Lowest level of a polyomino of 13 squares with free, attractive and repulsive walls

A B · C D E
F G H I · ·
J K L M · ·

In the union of these 13 unit squares, a particle has the energy ∫|∇ψ|² + ∮αψ², so that ∂ψ/∂n + αψ = 0 on the boundary. Here α = 0.5 along the bottom of JKLM; α = −1.5 along the left of AFJ, the right of IM and the top of CDE; and α = 0 (free, or Neumann) on every other wall. Bound the lowest eigenvalue λ, in the continuum, and decide its sign. How does λ respond to a change of one wall?

Bounds are rounded outwards (lower ones down, upper ones up). Gaps come from the printed numbers.

A constant ψ gives λ ≤ (0.5×4 − 1.5×8)/13 = −10/13. Along a straight run of squares, the energy per unit probability is at least the lowest level of an interval with the same length and end coefficients.

direction | runs | length | α at the ends | level ≥
along x | AB | 2 | −1.5, 0 | −2.272
along x | CDE | 3 | 0, 0 | 0
along x | FGHI, JKLM | 4 | −1.5, −1.5 | −2.272
along y | AFJ, BGK | 3 | 0, 0.5 | 0.108
along y | CIM | 3 | −1.5, 0.5 | −2.251
along y | D, E | 1 | −1.5, 0 | −2.631
along y | HL | 2 | 0, 0.5 | 0.185

No square's two runs are cheaper than I's, so slicing gives λ ≥ −4.523.

From above, try a piecewise bilinear ψ with these corner values:

 0  0  0 18 18 19 20
 0  0  0  3  6  7  7
 0  0  0  1  5  ·  ·
 0  0  0  1  3  ·  ·

Summed over A to M, ∫|∇ψ|² = (0 + 0 + 1116 + 870 + 940 + 0 + 0 + 34 + 88 + 0 + 0 + 6 + 64)/6 = 1559/3 and ∫ψ² = (0 + 0 + 5112 + 6060 + 6790 + 0 + 0 + 52 + 550 + 0 + 0 + 12 + 256)/36 = 4708/9. The integral of ψ² is 3280/3 where α = −1.5 and 14/3 where α = 0.5. So λ ≤ −5031/2354 ≤ −2.137.

Hersch's method gives each shared edge its own number p, and adds p∫ψ² over that edge to the energy on one side and −p∫ψ² on the other, which changes nothing in total. Each square then separates into intervals with these Robin coefficients at their ends (α at walls), and λ is at least the lowest square's level. The table gives each interval's two coefficients and its ground state, with rounded constants and coordinates measured within the square, and adds up the exact levels, each rounded down.

square | x ends: ground state | y ends: ground state | level ≥
A | (−1.5, 0.14): cosh(1.61(1−x) + 0.087) | (0.01, 0): cos(0.0998(1−y)) | −2.577 + 0.009 = −2.568
B | (−0.14, 0): cosh(0.383(1−x)) | (−1.42, 0): cosh(1.55(1−y)) | −0.147 − 2.413 = −2.560
C | (0, −0.13): cosh(0.369x) | (0.58, −1.5): cosh(1.56y + 0.39) | −0.136 − 2.440 = −2.576
D | (0.13, −0.06): cos(0.247x − 0.49) | (0, −1.5): cosh(1.62y) | 0.060 − 2.631 = −2.571
E | (0.06, 0): cos(0.243(1−x)) | (0, −1.5): cosh(1.62y) | 0.058 − 2.631 = −2.573
F | (−1.5, −0.13): cosh(1.64(1−x) − 0.079) | (0.13, −0.01): cos(0.338y − 0.37) | −2.686 + 0.114 = −2.572
G | (0.13, −1.91): cosh(1.98x + 0.066) | (0.33, 1.42): cos(1.16y − 0.28) | −3.903 + 1.349 = −2.554
H | (1.91, −1.74): sinh(1.73x + 1.5) | (0.54, 0): cos(0.675(1−y)) | −3.010 + 0.455 = −2.555
I | (1.74, −1.5): sinh(1.49x + 1.3) | (0.54, −0.58): cosh(0.598y + 1.5) | −2.215 − 0.358 = −2.573
J | (−1.5, −0.44): cosh(1.69(1−x) − 0.27) | (0.5, −0.13): cos(0.521y − 0.77) | −2.845 + 0.270 = −2.575
K | (0.44, −1.53): cosh(1.60x + 0.28) | (0.5, −0.33): sin(0.0688y + 0.14) | −2.568 + 0.004 = −2.564
L | (1.53, −1.5): sinh(1.50x + 2.3) | (0.5, −0.54): cosh(0.560y + 1.4) | −2.246 − 0.315 = −2.561
M | (1.5, −1.5): exp(1.5x) | (0.5, −0.54): cosh(0.560y + 1.4) | −2.250 − 0.315 = −2.565

Hence λ ≥ −2.576, set by C. Subdividing tightens this. Each row below uses the optimal p on its grid for the lower bound, and Rayleigh–Ritz with piecewise biquadratic functions for the upper one. The best trial state's kinetic energy is 1.72. Graded parts grow as 1:3:5:… from both ends.

parts per side | numbers p | functions | lower | upper | gap/kinetic energy | time
1 | 16 | 73 | −2.572 | −2.538 | 2.0% | 7 ms
2 equal | 84 | 249 | −2.5586 | −2.5507 | 0.46% | 20 ms
4 graded | 376 | 913 | −2.5545 | −2.5521 | 0.14% | 40 ms
8 graded | 1584 | 3489 | −2.55305 | −2.55248 | 0.033% | 0.1 s
16 graded | 6496 | 13633 | −2.55266 | −2.55251 | 0.0087% | 0.5 s

The attraction pulls λ below zero, which the constant trial state is the first to prove.

With a single wall changed, the same two methods give these enclosures of λ, for seven of the ten walls.

wall | α | lower | upper
bottom of JKLM | 0.5 → 0 | −2.560 | −2.558
right of IM | −1.5 → 0 | −2.501 | −2.500
top of CDE | −1.5 → 0 | −2.151 | −2.150
left of AFJ | −1.5 → 0 | −2.553 | −2.552
top of H | 0 → ∞ | −2.535 | −2.531
right of B | 0 → ∞ | −2.553 | −2.552
top of AB | 0 → ∞ | −2.553 | −2.552